Three-index conditions on a few orbitals: quartet NaSi, (5e, 8o)

The bond length is set to 2.70 Å. H is the Coulomb Hamiltonian of 5 electrons in the 8 natural orbitals of a ⁴A₂ CASSCF/cc-pVDZ solution, with 10 inner orbitals (6 a₁, 2 b₁, 2 b₂) kept full. This finite model is defined by its integrals in double precision, and its lower bounds say nothing about the continuum.

Orbitals (C2v labels; main atomic weights; outer means beyond the valence shells):
1 (a₁): Si 3sσ
2 (a₁): σ; Si 3p 83%, Na 3s 13%
3 (b₁), 4 (b₂): Si 3pπ
5 (b₁), 6 (b₂): outer Si dπ
7 (a₁): outer Si dσ
8 (a₁): outer Si dδ

The determinant Φ with occupations |21110000⟩ and unpaired spins up lies at −450.7346 hartree. E is H's lowest quartet eigenvalue, in millihartree (mEh) from there, and −E will be called the correlation energy. On which orbitals must T1 and T2′ be imposed to mend the DQG lower bound?

Energy bounds are rounded outwards (lower ones down, upper ones up). The gaps and percentages that follow come from the printed numbers.

⟨H⟩ is linear in the one- and two-electron density matrices (the moments), so its minimum under conditions that every state obeys is a lower bound, here certified in interval arithmetic. The minimizing moments are called the optimum. With annihilators a, occupations n = a†a and their total N, ⟨B†B⟩ ≥ 0 for any linear combination B of monomials aa (D), a†a† (Q) or a†a (G). For aaa (T1) or a†aa (T2), the three-electron terms cancel in ⟨B†B + BB†⟩ ≥ 0. T2′ is ⟨B†B + CC†⟩ ≥ 0, where C is of type a†aa and B adds single annihilators to it. With S_z = S = 3/2, the sum rules are ⟨X(N↑ − 4)⟩ = ⟨X(N↓ − 1)⟩ = ⟨XS₊⟩ = 0 for X = 1 or a†a.

Full CI (144 ⁴A₂ functions) gives a state Ψ with the leading weights |21110000⟩ 0.950, |11110010⟩ 0.0091, |11110001⟩ 0.0084, |12011000⟩ 0.0058, |12100100⟩ 0.0058, |10211000⟩ 0.0050 and occupations 1.953, 0.996, 0.995, 0.995, 0.017, 0.017, 0.016, 0.011. Ψ proves E ≤ −43.0260 and is numerically exact, so a lower bound's gap to that is its own slack. DQG gives E ≥ −45.05 in 0.5 s, a gap of 2.024 mEh, or 4.7% of the correlation energy.

Restricted to k orbitals, T1 and T2′ are matrices with one row for each operator, or C(2k,3) + 2k C(2k,2) + 2k rows. The DQG optimum, with (uncertified) occupations 1.947, 0.996, 0.996, 0.996, 0.018, 0.018, 0.017, 0.012, violates them by over 10⁻⁵ on 2 of the 28 pairs, 12 of the 56 triples and 44 of the 70 quadruples of orbitals. An eigenvalue is the least value of a condition's mean square over B with coefficients of norm 1. Each line below adds the conditions on one of the most violated sets to DQG, or on all sets of a size at once, as separate matrices.
orbitals | rows | lowest eigenvalue | E ≥ | DQG gap closed
{2,3} | 32 | −0.00027 | −45.05 | 0%
{2,4} | 32 | −0.00027 | −45.05 | 0%
{3,4,8} | 116 | −0.0020 | −44.951 | 4.9%
{2,3,4} | 116 | −0.0015 | −44.961 | 4.4%
{1,2,3} | 116 | −0.00085 | −45.04 | 0.5%
{3,4,5,6} | 288 | −0.0023 | −44.961 | 4.4%
{1,2,3,5} | 288 | −0.0022 | −44.889 | 8.0%
{1,2,4,6} | 288 | −0.0022 | −44.889 | 8.0%
{1,3,4,8} | 288 | −0.0021 | −44.904 | 7.2%
all pairs | 896 | – | −45.05 | 0%
all triples | 6496 | – | −44.881 | 8.3%

Now grow the best of those quadruples, 1 [Si 3sσ], 2 [σ], 3 [Si 3pπ] and 5 [outer Si dπ], by adding each time the orbital that exposes the lowest eigenvalue. The DQG optimum violates T1 on the set. Take B₁ = a₃↑a₂↑a₁↓ and B₂ = a₅↑a₃↓a₃↑ (braces are anticommutators).
rounded mean of | Ψ | DQG
{B₁†, B₁} = n₁↓n₂↑n₃↑ + (1−n₁↓)(1−n₂↑)(1−n₃↑) = 1 − n₁↓ − n₂↑ − n₃↑ + n₁↓n₂↑ + n₁↓n₃↑ + n₂↑n₃↑ | 0.9506 | 0.9492
{B₂†, B₂} = n₃↑n₃↓n₅↑ + (1−n₃↑)(1−n₃↓)(1−n₅↑) | 0.0051 | 0.0029
{B₁†, B₂} = [n₃↑ + (1−n₃↑)]a†₁↓a†₂↑a₅↑a₃↓ = a†₁↓a†₂↑a₅↑a₃↓ | 0.0692 | 0.0697
In the last column the cross term's size exceeds the Cauchy–Schwarz limit √(0.9492×0.0029) = 0.0525. For B = B₁ − 10B₂, ⟨B†B + BB†⟩ = 0.9492 + 100×0.0029 − 20×0.0697 = −0.1548, against 0.0766 in Ψ.
The DQG optimum violates T2′ on the set. Take B₁ = a†₃↓a₃↑a₂↑ and B₂ = a†₁↓a₅↑a₃↑.
rounded mean of | Ψ | DQG
{B₁†, B₁} = n₂↑n₃↑(1−n₃↓) + (1−n₂↑)(1−n₃↑)n₃↓ = n₃↓ + n₂↑n₃↑ − n₂↑n₃↓ − n₃↑n₃↓ | 0.9656 | 0.9669
{B₂†, B₂} = (1−n₁↓)n₃↑n₅↑ + n₁↓(1−n₃↑)(1−n₅↑) | 0.0061 | 0.0041
{B₁†, B₂} = [n₃↑ + (1−n₃↑)]a†₁↓a†₂↑a₅↑a₃↓ = a†₁↓a†₂↑a₅↑a₃↓ | 0.0692 | 0.0697
In the last column the cross term's size exceeds the Cauchy–Schwarz limit √(0.9669×0.0041) = 0.0630. For B = B₁ − 11B₂, ⟨B†B + BB†⟩ = 0.9669 + 121×0.0041 − 22×0.0697 = −0.0704, against 0.1813 in Ψ. With 288 rows on {1,2,3,5} (0.6 s), E ≥ −44.889: 8.0% of the DQG gap is closed.

Adding orbital 4, 6, 7 or 8 would expose an eigenvalue of −0.0025, −0.00018, −0.0011 or −0.0041, so 8 [outer Si dδ] is next. The previous optimum violates T1 on the enlarged set. Take B₁ = a₈↑a₅↑a₂↓ and B₂ = a₈↑a₃↑a₁↓.
rounded mean of | Ψ | optimum
{B₁†, B₁} = n₂↓n₅↑n₈↑ + (1−n₂↓)(1−n₅↑)(1−n₈↑) = 1 − n₂↓ − n₅↑ − n₈↑ + n₂↓n₅↑ + n₂↓n₈↑ + n₅↑n₈↑ | 0.9629 | 0.9646
{B₂†, B₂} = n₁↓n₃↑n₈↑ + (1−n₁↓)(1−n₃↑)(1−n₈↑) | 0.0083 | 0.0050
{B₁†, B₂} = [n₈↑ + (1−n₈↑)]a†₂↓a†₅↑a₃↑a₁↓ = a†₂↓a†₅↑a₃↑a₁↓ | 0.0749 | 0.0761
In the last column the cross term's size exceeds the Cauchy–Schwarz limit √(0.9646×0.0050) = 0.0694. For B = B₁ − 11B₂, ⟨B†B + BB†⟩ = 0.9646 + 121×0.0050 − 22×0.0761 = −0.1046, against 0.3194 in Ψ.
The previous optimum violates T2′ on the enlarged set. Take B₁ = a†₂↑a₈↑a₃↓, B₂ = a†₃↑a₈↑a₂↓ and B₃ = a†₅↑a₈↑a₁↓.
rounded mean of | Ψ | optimum
{B₁†, B₁} = (1−n₂↑)n₃↓n₈↑ + n₂↑(1−n₃↓)(1−n₈↑) = n₂↑ − n₂↑n₃↓ − n₂↑n₈↑ + n₃↓n₈↑ | 0.9675 | 0.9681
{B₂†, B₂} = n₂↓(1−n₃↑)n₈↑ + (1−n₂↓)n₃↑(1−n₈↑) | 0.9673 | 0.9677
{B₃†, B₃} = n₁↓(1−n₅↑)n₈↑ + (1−n₁↓)n₅↑(1−n₈↑) | 0.0127 | 0.0090
{B₁†, B₂} = −[n₈↑ + (1−n₈↑)]a†₃↑a†₃↓a₂↓a₂↑ = −a†₃↑a†₃↓a₂↓a₂↑ | 0.0054 | 0.0055
{B₁†, B₃} = −[n₈↑ + (1−n₈↑)]a†₃↓a†₅↑a₂↑a₁↓ = −a†₃↓a†₅↑a₂↑a₁↓ | −0.0692 | −0.0689
{B₂†, B₃} = −[n₈↑ + (1−n₈↑)]a†₂↓a†₅↑a₃↑a₁↓ = −a†₂↓a†₅↑a₃↑a₁↓ | −0.0749 | −0.0761
For B = B₁ + B₂ + 11B₃, the last column gives ⟨B†B + BB†⟩ = 0.9681 + 0.9677 + 121×0.0090 + 2×0.0055 − 22×0.0689 − 22×0.0761 = −0.1542, against 0.3121 in Ψ. With 580 rows on {1,2,3,5,8} (0.9 s), E ≥ −44.652: 20% of the DQG gap is closed.

Adding orbital 4, 6 or 7 would expose an eigenvalue of −0.0030, −0.00078 or −0.0021, so 4 [Si 3pπ] is next. The previous optimum violates T1 on the enlarged set. For B = a₈↑a₄↑a₃↑, {B†, B} = n₃↑n₄↑n₈↑ + (1−n₃↑)(1−n₄↑)(1−n₈↑) = 1 − n₃↑ − n₄↑ − n₈↑ + n₃↑n₄↑ + n₃↑n₈↑ + n₄↑n₈↑ has the mean 0.00173 in Ψ, but −0.00014 in that optimum.
The previous optimum violates T2′ on the enlarged set. For B = a†₃↓a₈↑a₄↑, {B†, B} = (1−n₃↓)n₄↑n₈↑ + n₃↓(1−n₄↑)(1−n₈↑) = n₃↓ − n₃↓n₄↑ − n₃↓n₈↑ + n₄↑n₈↑ has the mean 0.0013 in Ψ, but −0.0018 in that optimum. With 1,024 rows on {1,2,3,4,5,8} (1.3 s), E ≥ −44.331: 36% of the DQG gap is closed.

Adding orbital 6 or 7 would expose an eigenvalue of −0.0023 or −0.0015, so 6 [outer Si dπ] is next. With 1,652 rows on {1,2,3,4,5,6,8} (2.5 s), E ≥ −43.791: 62% of the DQG gap is closed.

Orbital 7 [outer Si dσ] comes last. With 2,496 rows on {1,2,3,4,5,6,7,8} (6.3 s), E ≥ −43.0310: 99.8% of the DQG gap is closed, and 0.0050 mEh (0.012% of the correlation energy) is left.

Leaving one orbital out loses part of the full gain, from DQG to T1 and T2′ on all orbitals:
orbital | occupation in Ψ | E ≥ | share of the full gain lost
1 [Si 3sσ] | 1.953 | −43.522 | 24%
2 [σ] | 0.996 | −44.192 | 58%
3 [Si 3pπ] | 0.995 | −43.784 | 37%
4 [Si 3pπ] | 0.995 | −43.784 | 37%
5 [outer Si dπ] | 0.017 | −43.615 | 29%
6 [outer Si dπ] | 0.017 | −43.615 | 29%
7 [outer Si dσ] | 0.016 | −43.791 | 38%
8 [outer Si dδ] | 0.011 | −43.732 | 35%

So 7 of the 8 orbitals, with 66% of the rows, bring 62% of what all 8 gain.